Temple and Schur bounds for Fe₅ as a sulfide-bridged cubane with a dangling site

Sites 1, 2, 3, 4 are Fe²⁺ (s = 2); site 5 is Fe³⁺ (s = 5/2). H = Σ J Sᵢ·Sⱼ over 7 bonds (model values, cm⁻¹):
J = 170 on 4–5
J = 55 on 1–4, 3–4
J = 50 on 1–2, 1–3, 2–3, 2–4
Bound E(S), the lowest energy of total spin S, and find the ground state's spin.

Bounds are rounded outwards (lower ones down, upper ones up), and the terms of Schur's sum are rounded up. Errors and differences come from the printed numbers.

With S(…) summing spins, H is H₀ = 50 S₁·S₃ + 50 S(1,3)·S₂ + 55 S(1,2,3,5)·S₄ plus V = −5 S₂·S₄ + 115 S₄·S₅. If S(1,3), S(1,2,3) and S(1,2,3,5) have spins a, b and c, H₀ has Kambe's levels ε = 25 b(b+1) − 27.5 c(c+1) + 27.5 S(S+1) − 615. Piece by piece,
  −5 S₂·S₄ ≥ −5×2×2 = −20
  115 S₄·S₅ ≥ −115×2×(5/2 + 1) = −805
So V ≥ −20 − 805 = −825.

By Weyl, a sector's nth level is at least its nth ε − 825; ρ is this bound for n = 2. Its first Kambe state has ⟨H⟩ = η ≥ E, where each bond of V adds J × projection factors × the dot product of the groups it joins. V's squared elements w to other states follow from 6j symbols, and only nonzero ones are listed. Temple gives E ≥ η − Σw/(ρ − η) if η < ρ. The Schur complement gives E ≥ L if L < ρ and Σ w/(ε − 825 − L) ≤ η − L.

S = 1/2, 33 multiplets: (a, b, c) = (2, 0, 5/2) at ε = −835, (1, 1, 5/2) at −785, (2, 1, 5/2) at −785, (3, 1, 5/2) at −785, …
  η = −835 + 0 + 115×(−7) = −1640, and ρ = −1610.
  To (2, 1, 5/2) at −785: w = 5²×56/5 = 280
  To (2, 1, 3/2) at −647.5: w = 5²×4/5 = 20
  Temple: E ≥ −1640 − 300/30 ≥ −1650.00.
  Schur: L = −1647.57 works, as 280/37.57 + 20/175.07 ≤ 7.453 + 0.115 = 7.568 ≤ 7.57.

S = 3/2, 60 multiplets: (a, b, c) = (1, 1, 7/2) at ε = −895, (2, 1, 7/2) at −895, (3, 1, 7/2) at −895, (0, 2, 7/2) at −795, …
  η = −895 − 5×(3/7)×(−9) + 115×(5/7)×(−9) = −1615. The lowest ε is degenerate, so Weyl's E ≥ −1720 stands.

S = 5/2, 75 multiplets: (a, b, c) = (0, 2, 9/2) at ε = −905, (1, 2, 9/2) at −905, (2, 2, 9/2) at −905, (3, 2, 9/2) at −905, …
  η = −905 − 5×(4/9)×(−11) + 115×(5/9)×(−11) = −4750/3, between −1583.334 and −1583.333. The lowest ε is degenerate, so Weyl's E ≥ −1730 stands.

S = 7/2, 76 multiplets: (a, b, c) = (1, 3, 11/2) at ε = −865, (2, 3, 11/2) at −865, (3, 3, 11/2) at −865, (4, 3, 11/2) at −865, …
  η = −865 − 5×(4/11)×(−13) + 115×(5/11)×(−13) = −16730/11, between −1520.91 and −1520.909. The lowest ε is degenerate, so Weyl's E ≥ −1690 stands.

Diagonalization certifies −1642.07278 ≤ E(1/2) ≤ −1642.07277. Errors from that upper end, relative to η − E ≈ −1640 + 1642.07277 = 2.07277, with Schur and Ritz keeping the lowest Kambe states exactly:
  Weyl: ≥ −1660 (865%)
  Temple: ≥ −1650.00 (382%)
  1 state: ≥ −1647.57 (265%), ≤ −1640 (100%)
  4 states: ≥ −1642.22 (7.1%), ≤ −1641.91 (7.9%)
  9 states: ≥ −1642.20 (6.1%), ≤ −1641.92 (7.4%)
  17 states: ≥ −1642.07279 (<0.01%), ≤ −1642.07277 (<0.01%)
Second-order perturbation theory, −1640 − 280/50 − 20/187.5 ≈ −1645.71, is too low by 175% of η − E.

For other spins Weyl gives E(9/2) ≥ −1600 from (2, 4, 13/2), E(11/2) ≥ −1460 from (3, 5, 15/2), E(13/2) ≥ −1270 from (4, 6, 17/2), and no less for the rest. That leaves S = 1/2, 3/2, 5/2 and 7/2 open. With every sector diagonalized, E(3/2) ≤ −1674.483 and any other spin has E ≥ −1663.851, so 3/2 is lowest, by at least 10.632 cm⁻¹.